Frustrating spins 3/2 on a 7-site fragment of the face-centred cubic lattice

All 7 sites have spin s = 3/2. H = Σ J Sᵢ·Sⱼ over 10 bonds:
J = 1 on 1–4, 2–4, 3–6, 4–7, 5–6, 6–7
J = x on 1–2, 1–3, 3–5, 4–6
As x rises from 0, bound the first point x* at which the ground state's total spin changes.

Bounds are rounded outwards (lower ones down, upper ones up), and the intercepts and slopes of the states' lines are rounded up. Percentages come from the printed bounds.

Write H = A + xB. For x ≤ 0, Lieb–Mattis applies to the sublattices {1,2,3,5,7} and {4,6}, of spins 5×3/2 = 15/2 and 2×3/2 = 3, so S = 9/2. Let E be the lowest energy with S = 9/2, and F that of the other 10 sectors. Certified diagonalization (0.1 s) gives, at x = 0:
S | multiplets | energy ≥ | slope ⟨B⟩ ≤
1/2 | 210 | −13.711 | 1.965
3/2 | 364 | −14.440 | 2.875
5/2 | 426 | −15.106 | 4.255
7/2 | 400 | −15.730 | 6.043
9/2 | 315 | −16.320 | 8.213
11/2 | 210 | −12.854 | 8.520
13/2 | 119 | −8.869 | 8.554
15/2 | 56 | −4.260 | 8.752
The 3 sectors left out have energy ≥ 0.963.

Split B into solvable pieces, with S(…) summing spins:
  0.5 S₁·S(2,3) ≥ −0.5×(3/2)×(3 + 1) = −3; likewise S₃·S(1,5)
  0.5 S₁·S₂ ≥ −0.5×(3/2)×(3/2 + 1) = −1.875; likewise S₃·S₅
  S₄·S₆ ≥ −(3/2)×(3/2 + 1) = −3.75
Pairs in several pieces get their full J: 2×0.5 = 1 on 1–2, 1–3 (and pairs equivalent by symmetry). So B ≥ −2×3 − 2×1.875 − 3.75 = −13.5. By Weyl, F ≥ −15.73 − 13.5x while E's state at x = 0 gives E ≤ −16.319 + 8.213x, so x* ≥ 0.589/21.713 ≥ 0.0271.

E and F are concave, so they lie above their chords and below their states' lines ⟨A⟩ + x⟨B⟩. The spin holds while one of E's lines is under F's chords, and has changed once one of F's lines is under E's chords. A coarse scan first finds the spin changed at x = 0.5, so start there.
x = 0.5: E ≥ −12.652 with line −15.328 + 5.355x, and F ≥ −14.352 (S = 5/2) with line −13.722 − 1.257x.
  −16.319 + 8.213x minus F's chord is −0.589 at 0 and 2.1395 at 0.5, so x* ≥ 0.5×0.589/2.7285 ≥ 0.10.
  −13.722 − 1.257x minus E's chord is 2.598 at 0 and −1.6985 at 0.5, so x* ≤ 0.5×2.598/4.2965 ≤ 0.31.
x = 0.2: E ≥ −14.717 with line −16.268 + 7.76x, and F ≥ −14.711 (S = 7/2) with line −15.509 + 4x.
  [0, 0.2] is safe: at worst, at 0.2, −14.716 < −14.711.
  −16.268 + 7.76x minus F's chord is −0.005 at 0.2 and 1.964 at 0.5, so x* ≥ 0.2 + 0.3×0.005/1.969 ≥ 0.2007.
  −15.509 + 4x minus E's chord is 0.008 at 0.2 and −0.857 at 0.5, so x* ≤ 0.2 + 0.3×0.008/0.865 ≤ 0.2028.
x = 0.204: E ≥ −14.6856 with line −16.2657 + 7.7464x, and F ≥ −14.6943 (S = 7/2) with line −15.501 + 3.9551x.
  −16.2657 + 7.7464x minus F's chord is −0.00542 at 0.2 and 0.0088656 at 0.204, so x* ≥ 0.2 + 0.004×0.00542/0.0142856 ≥ 0.2015.
  −15.501 + 3.9551x minus E's chord is 0.00702 at 0.2 and −0.0085596 at 0.204, so x* ≤ 0.2 + 0.004×0.00702/0.0155796 ≤ 0.2019.

So 0.2015 ≤ x* ≤ 0.2019. The width is 0.20% of the lower end, and Weyl's bound reached 13% of that end. To first order in x, S = 7/2 would cross at (−15.73 + 16.32)/(8.213 − 6.043) ≈ 0.272. Classical spins start to cant near 0.177. Further diagonalization finds a ground state with S = 7/2 at x = 0.203; S = 5/2 at x = 0.5; S = 1/2 at x = 1, 1.5 and 2; S = 3/2 at x = 3, 5 and 10.